A sum of squares for free fermions on a Möbius ladder of four rungs

The c are fermion operators, and n = c†c. There are N particles. Enclose the lowest eigenvalue E₀ of
  (a) H = −(c†₁c₂ + c†₁c₅ + c†₁c₈ + c†₂c₃ + c†₂c₆ + c†₃c₄ + c†₃c₇ + c†₄c₅ + c†₄c₈ + c†₅c₆ + c†₆c₇ + c†₇c₈ + h.c.); N = 6
  (b) H = −(2c†₁c₂ + 3c†₁c₅ + 2c†₁c₈ + 2c†₂c₃ + 3c†₂c₆ + 2c†₃c₄ + 3c†₃c₇ + 2c†₄c₅ + 3c†₄c₈ + 2c†₅c₆ + 2c†₆c₇ + 2c†₇c₈ + h.c.); N = 6
  (c) H = (c†₁c₂ − c†₁c₅ − c†₁c₈ + c†₂c₃ − c†₂c₆ + c†₃c₄ − c†₃c₇ − c†₄c₅ − c†₄c₈ + c†₅c₆ + c†₆c₇ + c†₇c₈ + h.c.); N = 3

Bounds are rounded outwards (lower ones down, upper ones up). Unless stated otherwise, percentages come from the rounded numbers as printed.

(a) The aim is to write the energy as a constant plus squares A†A, whose means cannot be negative. H is unchanged by complex conjugation and the site permutations (1 2 3 4 5 6 7 8) and (1 3)(4 8)(5 7). Average the ground state over the group that these generate, and write ≃ between operators that then have equal means. Then H ≃ −16c†₁c₂ − 8c†₁c₅. Take
  A₁ = c†₁ − 7c†₃ + 2c†₅ − 8c†₇
    A₁†A₁ = 118 − n₁ − 49n₃ − 4n₅ − 64n₇ + (7c†₁c₃ − 2c†₁c₅ + 8c†₁c₇ + 14c†₃c₅ − 56c†₃c₇ + 16c†₅c₇ + h.c.) ≃ 118 − 118n₁ + 90c†₁c₃ − 116c†₁c₅
  A₂ = 3c†₁ + 3c†₇ + 4c†₈
    A₂†A₂ = 34 − 9n₁ − 9n₇ − 16n₈ − (9c†₁c₇ + 12c†₁c₈ + 12c†₇c₈ + h.c.) ≃ 34 − 34n₁ − 48c†₁c₂ − 18c†₁c₃
  (Σn − 6) ≃ −6 + 8n₁, whose mean is 0
Let W = A₁†A₁ + 5A₂†A₂ + 36(Σn − 6), and compare it with the energy term by term:
operator | coefficient in W | in 15H
c†₁c₂ | 5·(−48) = −240 | −240
c†₁c₅ | −116 | −120
n₁ | −118 + 5·(−34) + 36·8 = 0 | 0
c†₁c₃ | 90 + 5·(−18) = 0 | 0
1 | 118 + 5·34 + 36·(−6) = 72 | 0
So 15H ≃ W − 72 − 4c†₁c₅. As ⟨W⟩ ≥ 0 and products of n's have means in [0, 1] and the other terms in [−½, ½], E₀ ≥ (−72 − 2)/15 = −74/15 ≥ −4.9334.

For an upper bound, fill the orthogonal orbitals (1, 0, 0, 0, 1, 0, 0, 0), (0, 0, 0, 1, 0, 0, 0, 1), (0, 0, 1, 0, 0, 0, 1, 0), (0, 1, 0, 0, 0, 1, 0, 0), (−2, −3, −2, 0, 2, 3, 2, 0) and (−2, 0, 2, 3, 2, 0, −2, −3). Then γᵢⱼ = ⟨c†ᵢcⱼ⟩ is the sum of vᵢvⱼ/|v|² over the orbitals v, so γ₁₁ = γ₃₃ = γ₅₅ = γ₇₇ = 25/34, γ₂₂ = γ₄₄ = γ₆₆ = γ₈₈ = 13/17, γ₁₂ = γ₁₈ = γ₂₃ = γ₃₄ = γ₄₅ = γ₅₆ = γ₆₇ = γ₇₈ = 3/17, γ₁₅ = γ₃₇ = 9/34, γ₂₆ = γ₄₈ = 4/17. This gives −16·(3/17) − 4·(9/34) − 4·(4/17) = −82/17 from the hopping. So ⟨H⟩ = −82/17 ≤ −4.8235.

Hence −4.9334 ≤ E₀ ≤ −4.8235, a gap of 2.3% of the energy that the trial state gains by hopping (4.824). Numerically (uncertified) E₀ ≈ −4.8284, so the lower bound has 96% of the slack. Of the unrounded lower bound's slack in the ground state, in shares rounded to add up, the squares in turn hold 32%, 5%, and the leftover terms 63%.

(b) Average as before. Then H ≃ −32c†₁c₂ − 24c†₁c₅. Take
  A₁ = 4c†₃ − c†₅ + 4c†₇
    A₁†A₁ = 33 − 16n₃ − n₅ − 16n₇ + (4c†₃c₅ − 16c†₃c₇ + 4c†₅c₇ + h.c.) ≃ 33 − 33n₁ + 16c†₁c₃ − 32c†₁c₅
  A₂ = 3c†₁ + 3c†₇ + 4c†₈
    A₂†A₂ = 34 − 9n₁ − 9n₇ − 16n₈ − (9c†₁c₇ + 12c†₁c₈ + 12c†₇c₈ + h.c.) ≃ 34 − 34n₁ − 48c†₁c₂ − 18c†₁c₃
  (Σn − 6) ≃ −6 + 8n₁, whose mean is 0
Let W = 9A₁†A₁ + 8A₂†A₂ + 71(Σn − 6):
operator | in W | in 12H
c†₁c₂ | 8·(−48) = −384 | −384
c†₁c₅ | 9·(−32) = −288 | −288
n₁ | 9·(−33) + 8·(−34) + 71·8 = −1 | 0
c†₁c₃ | 9·16 + 8·(−18) = 0 | 0
1 | 9·33 + 8·34 + 71·(−6) = 143 | 0
So 12H ≃ W − 143 + n₁. Thus E₀ ≥ −143/12 ≥ −11.9167.

For an upper bound, fill the orthogonal orbitals (0, 0, 1, 0, 0, 0, 1, 0), (0, 1, 0, 0, 0, 1, 0, 0), (1, 0, 0, 0, 1, 0, 0, 0), (0, 0, 0, 1, 0, 0, 0, 1), (0, −2, −3, −2, 0, 2, 3, 2) and (−3, −2, 0, 2, 3, 2, 0, −2). Then γ₁₁ = γ₃₃ = γ₅₅ = γ₇₇ = 13/17, γ₂₂ = γ₄₄ = γ₆₆ = γ₈₈ = 25/34, γ₁₂ = γ₁₈ = γ₂₃ = γ₃₄ = γ₄₅ = γ₅₆ = γ₆₇ = γ₇₈ = 3/17, γ₁₅ = γ₃₇ = 4/17, γ₂₆ = γ₄₈ = 9/34. This gives −32·(3/17) − 12·(4/17) − 12·(9/34) = −198/17 from the hopping. So ⟨H⟩ = −198/17 ≤ −11.6470.

Hence −11.9167 ≤ E₀ ≤ −11.6470, a gap of 2.3% of the energy that the trial state gains by hopping (11.647). Numerically E₀ ≈ −11.6569, so the lower bound has 96% of the slack. The squares hold 72%, 4%, and the leftover terms 24%.

(c) H is unchanged by complex conjugation and the site permutations (1 4)(2 3)(5 8)(6 7) and (1 5)(2 6)(3 7)(4 8). Average the ground state over the group that these generate, and write ≃ between operators that then have equal means. Then H ≃ 8c†₁c₂ − 4c†₁c₅ − 4c†₁c₈ + 4c†₂c₃ − 4c†₂c₆. Take
  A₁ = 2c₁ + 3c₂ + c₃ + c₄ − 2c₅ − 3c₆ − c₇
    A₁†A₁ = 4n₁ + 9n₂ + n₃ + n₄ + 4n₅ + 9n₆ + n₇ + (6c†₁c₂ + 2c†₁c₃ + 2c†₁c₄ − 4c†₁c₅ − 6c†₁c₆ − 2c†₁c₇ + 3c†₂c₃ + 3c†₂c₄ − 6c†₂c₅ − 9c†₂c₆ − 3c†₂c₇ + c†₃c₄ − 2c†₃c₅ − 3c†₃c₆ − c†₃c₇ − 2c†₄c₅ − 3c†₄c₆ − c†₄c₇ + 6c†₅c₆ + 2c†₅c₇ + 3c†₆c₇ + h.c.) ≃ 9n₁ + 20n₂ + 26c†₁c₂ + 14c†₁c₃ + 4c†₁c₄ − 8c†₁c₅ − 26c†₁c₆ − 14c†₁c₇ − 4c†₁c₈ + 12c†₂c₃ − 20c†₂c₆ − 12c†₂c₇
  A₂ = c₁ + c₄ − c₅ − c₈
    A₂†A₂ = n₁ + n₄ + n₅ + n₈ + (c†₁c₄ − c†₁c₅ − c†₁c₈ − c†₄c₅ − c†₄c₈ + c†₅c₈ + h.c.) ≃ 4n₁ + 4c†₁c₄ − 4c†₁c₅ − 4c†₁c₈
  A₃ = 7c†₂ − 12c†₃ + 11c†₄ + 7c†₅ − 5c†₇ + 6c†₈
    A₃†A₃ = 424 − 49n₂ − 144n₃ − 121n₄ − 49n₅ − 25n₇ − 36n₈ + (84c†₂c₃ − 77c†₂c₄ − 49c†₂c₅ + 35c†₂c₇ − 42c†₂c₈ + 132c†₃c₄ + 84c†₃c₅ − 60c†₃c₇ + 72c†₃c₈ − 77c†₄c₅ + 55c†₄c₇ − 66c†₄c₈ + 35c†₅c₇ − 42c†₅c₈ + 30c†₇c₈ + h.c.) ≃ 424 − 206n₁ − 218n₂ + 324c†₁c₂ − 84c†₁c₃ − 84c†₁c₄ − 132c†₁c₅ + 156c†₁c₆ + 84c†₁c₇ − 154c†₁c₈ + 168c†₂c₃ − 120c†₂c₆ + 70c†₂c₇
  (Σn − 3) ≃ −3 + 4n₁ + 4n₂, whose mean is 0
Let W = 6A₁†A₁ + 15A₂†A₂ + A₃†A₃ + 23(Σn − 3):
operator | in W | in 60H
c†₁c₂ | 6·26 + 324 = 480 | 480
c†₁c₅ | 6·(−8) + 15·(−4) − 132 = −240 | −240
c†₁c₈ | 6·(−4) + 15·(−4) − 154 = −238 | −240
c†₂c₃ | 6·12 + 168 = 240 | 240
c†₂c₆ | 6·(−20) − 120 = −240 | −240
n₁ | 6·9 + 15·4 − 206 + 23·4 = 0 | 0
c†₁c₃ | 6·14 − 84 = 0 | 0
c†₁c₄ | 6·4 + 15·4 − 84 = 0 | 0
c†₁c₆ | 6·(−26) + 156 = 0 | 0
c†₁c₇ | 6·(−14) + 84 = 0 | 0
n₂ | 6·20 − 218 + 23·4 = −6 | 0
c†₂c₇ | 6·(−12) + 70 = −2 | 0
1 | 424 + 23·(−3) = 355 | 0
So 60H ≃ W − 355 + 6n₂ − 2c†₁c₈ + 2c†₂c₇. Thus E₀ ≥ (−355 − 1 − 1)/60 = −5.95.

For an upper bound, fill the orthogonal orbitals (1, 0, −1, 2, 2, −1, 0, 1), (4, −3, 2, −1, −1, 2, −3, 4) and (1, −2, 2, −1, 1, −2, 2, −1). Then γ₁₁ = γ₄₄ = γ₅₅ = γ₈₈ = 2/5, γ₂₂ = γ₃₃ = γ₆₆ = γ₇₇ = 7/20, γ₁₂ = γ₂₃ = γ₃₄ = γ₅₆ = γ₆₇ = γ₇₈ = −3/10, γ₁₅ = γ₄₈ = 3/20, γ₁₈ = γ₄₅ = 3/10, γ₂₆ = γ₃₇ = 1/10. This gives 12·(−3/10) − 4·(3/20) − 4·(3/10) − 4·(1/10) = −29/5 from the hopping. So ⟨H⟩ = −29/5 = −5.8.

Hence −5.95 ≤ E₀ ≤ −5.8, a gap of 2.6% of the energy that the trial state gains by hopping (5.8). Numerically E₀ ≈ −5.8284, so the lower bound has 81% of the slack. The squares hold 31%, 0%, 21%, and the leftover terms 48%.